The spin population of P in PH₂ from energy bounds alone

PH₂ lies in the yz plane, with z pointing from P along the bisector of its two equal bonds. It has P–H = 1.43 Å and ∠HPH = 91°. Ĥ is the Coulomb Hamiltonian of 7 electrons (10 more are frozen) in 6 orbitals: 4a₁² 2b₂² 5a₁² 2b₁¹ of Hartree–Fock (ROHF) in cc-pVDZ, and the 2 virtual combinations closest to the STO-3G space. Its rounded integrals define a finite-basis problem, not the continuum one. Energies are in mEh, with totals counted from E(ROHF) = −341.867 Eh. The spin-averaged Fock levels are 4a₁ −818 (68% on P), 2b₂ −514 (59% on H), 5a₁ −417 (80% on P), 2b₁ −156 (100% on P), 3b₂ 384 (59% on P) and 6a₁ 479 (53% on P). Percentages are uncertified weights of orbitals on sets of like atoms and, below, of vectors in excitations i → a of the ROHF determinant (only the largest are listed).

ψ is the lowest of 49 ²B₁ states (in C₂v), and A is the spin population of P, n↑ − n↓ on that atom for the largest S_z. Operators are projected on these states. Atomic orbitals are the valence STO-3G functions, projected on the active orbitals and Löwdin-orthogonalized. Enclose ⟨A⟩ in ψ from the concavity of the lowest energy of Ĥ + λA, using a sharp floor under the second level and these trial states, found anew at each λ in fixed orbitals: Ritz vectors in the Hartree–Fock determinant's Krylov spaces. Bounds are rounded outwards. Widths are taken from the printed bounds; other table entries, intermediate steps and diagnostics use unrounded values.

As exceptions, the worked example's bounds on ⟨A⟩, its δ, each λ* and ratios quoted in the text come from the printed numbers. The Ritz bound U is rounded up, and Temple's L down.

The ROHF value is 1. A's spectrum lies between A₋ = −1 and A₊ = 3. With ψ as a trial state, the lowest ²B₁ level of Ĥ + λ(A − 1) obeys E₀(λ) ≤ E₀(0) + λ(⟨A⟩ − 1). So ⟨A⟩ is enclosed by a Ritz bound U ≥ E₀(0) and Temple's L = E − σ²/(β − E) ≤ E₀(±λ), where E and σ are a trial state's mean energy and spread. β is the second level (at λ = 0, 71% 2b₂ → 3b₂) rounded down, and is proved by an untimed Cholesky factorization after lifting the lowest state. λ is in mEh.

Krylov 4 (4 functions) has U = −33.134. At λ = 20, L = −32.2311 − 7.1781²/(423 + 32.2311) ≈ −32.345, so ⟨A⟩ ≥ 1 + (−32.345 + 33.134)/20 ≈ 1.039. At λ = −20, L = −34.5887 − 14.442²/(450 + 34.5887) ≈ −35.020, so ⟨A⟩ ≤ 1 + (−33.134 + 35.020)/20 ≈ 1.095.
λ | E | σ | β | L | ⟨A⟩
−100 | −45.343 | 23.3 | 492 | −46.357 | ≤ 1.133
−50 | −37.757 | 19.3 | 469 | −38.494 | ≤ 1.108
−20 | −34.589 | 14.4 | 450 | −35.020 | ≤ 1.095
−10 | −33.793 | 12.5 | 443 | −34.121 | ≤ 1.099
−5 | −33.447 | 11.5 | 440 | −33.726 | ≤ 1.119
0 | −33.135 | 10.5 | 436 | −33.370 | –
5 | −32.857 | 9.54 | 433 | −33.053 | ≥ 1.016
10 | −32.613 | 8.65 | 430 | −32.776 | ≥ 1.035
20 | −32.231 | 7.18 | 423 | −32.345 | ≥ 1.039
50 | −31.931 | 7.96 | 402 | −32.078 | ≥ 1.021
100 | −34.702 | 22.1 | 369 | −35.908 | ≥ 0.972

Summed over excited states, the uncertified curvature −E₀″(0) is χ = 2×0.556²/470 (71% 2b₂ → 3b₂) + 2×0.152²/883 (72% 4a₁ → 6a₁) + … ≈ 0.00142. If the uncertainty δ = U − L(0) = 0.236 and χ stayed constant, ±λ would give a width of 2δ/λ + χλ, which is least, 0.052, at λ* = √(0.472/0.00142) ≈ 18. Of the actual 0.056, rounding aside, about 52% comes from curvature, 25% from the errors of L and the rest from the error of U. Upper bounds E cannot replace L: doing so at λ = ±2 would claim [1.0576, 1.0604], and miss the true 1.0635.

For each trial space, trying round λ in a range set by λ*, the excitation gap and A's spread, and with the width in units of 0.0635, the distance from ROHF's 1.0000 to the uncertified true 1.0635:
trial | dimension | ms each | δ | λ* | best λ tried | lower | upper | width
ROHF | 1 | <0.1 | 96 | 370 | ±200 | 0.2 | 1.7 | 24
Krylov 2 | 2 | 0.1 | 6.9 | 99 | ±100 | 0.90 | 1.21 | 4.9
Krylov 4 | 4 | 0.2 | 0.24 | 18 | ±20 | 1.039 | 1.095 | 0.88
Krylov 6 | 6 | 0.3 | 0.013 | 4.3 | ±5 | 1.057 | 1.070 | 0.20
Krylov 8 | 8 | 0.4 | 0.00020 | 0.53 | ±0.5 | 1.0627 | 1.0644 | 0.027

From Krylov 4 to Krylov 8, δ shrinks 1200-fold and the width 33-fold. The ROHF value, 1.0000, is first excluded by Krylov 4, and Krylov 8 proves that correlation in this space raises ⟨A⟩ by 0.0627 to 0.0644. ⟨A⟩ is positive, as ROHF is the first to prove. Of the uncertified shift, 0.0635, changes of spin occupation (chiefly 2b₁ −0.005 and 6a₁ +0.002) supply −0.0020. The other 0.0655 is off-diagonal, A_pq times the spin density matrix, with its largest terms from 2b₂–3b₂ (2×0.493×0.0333 ≈ 0.033) and 4a₁–6a₁ (2×0.392×0.0390 ≈ 0.031).

Varying P–H, with new orbitals but λ kept near its best value above, Krylov 8 gives:
P–H | ROHF value | β − U | δ | λ | lower | upper
1.20 Å | 1 | 627 | 8.0×10⁻⁵ | ±0.5 | 1.04915 | 1.04997
1.43 Å | 1 | 469 | 0.00020 | ±0.5 | 1.0627 | 1.0644
1.70 Å | 1 | 318 | 0.0011 | ±1 | 1.0910 | 1.0955
1.90 Å | 1 | 237 | 0.0048 | ±2 | 1.123 | 1.135
2.30 Å | 1 | 138 | 0.055 | ±2 | 1.212 | 1.277

So ⟨A⟩ rises at each step from 1.20 Å to 2.30 Å.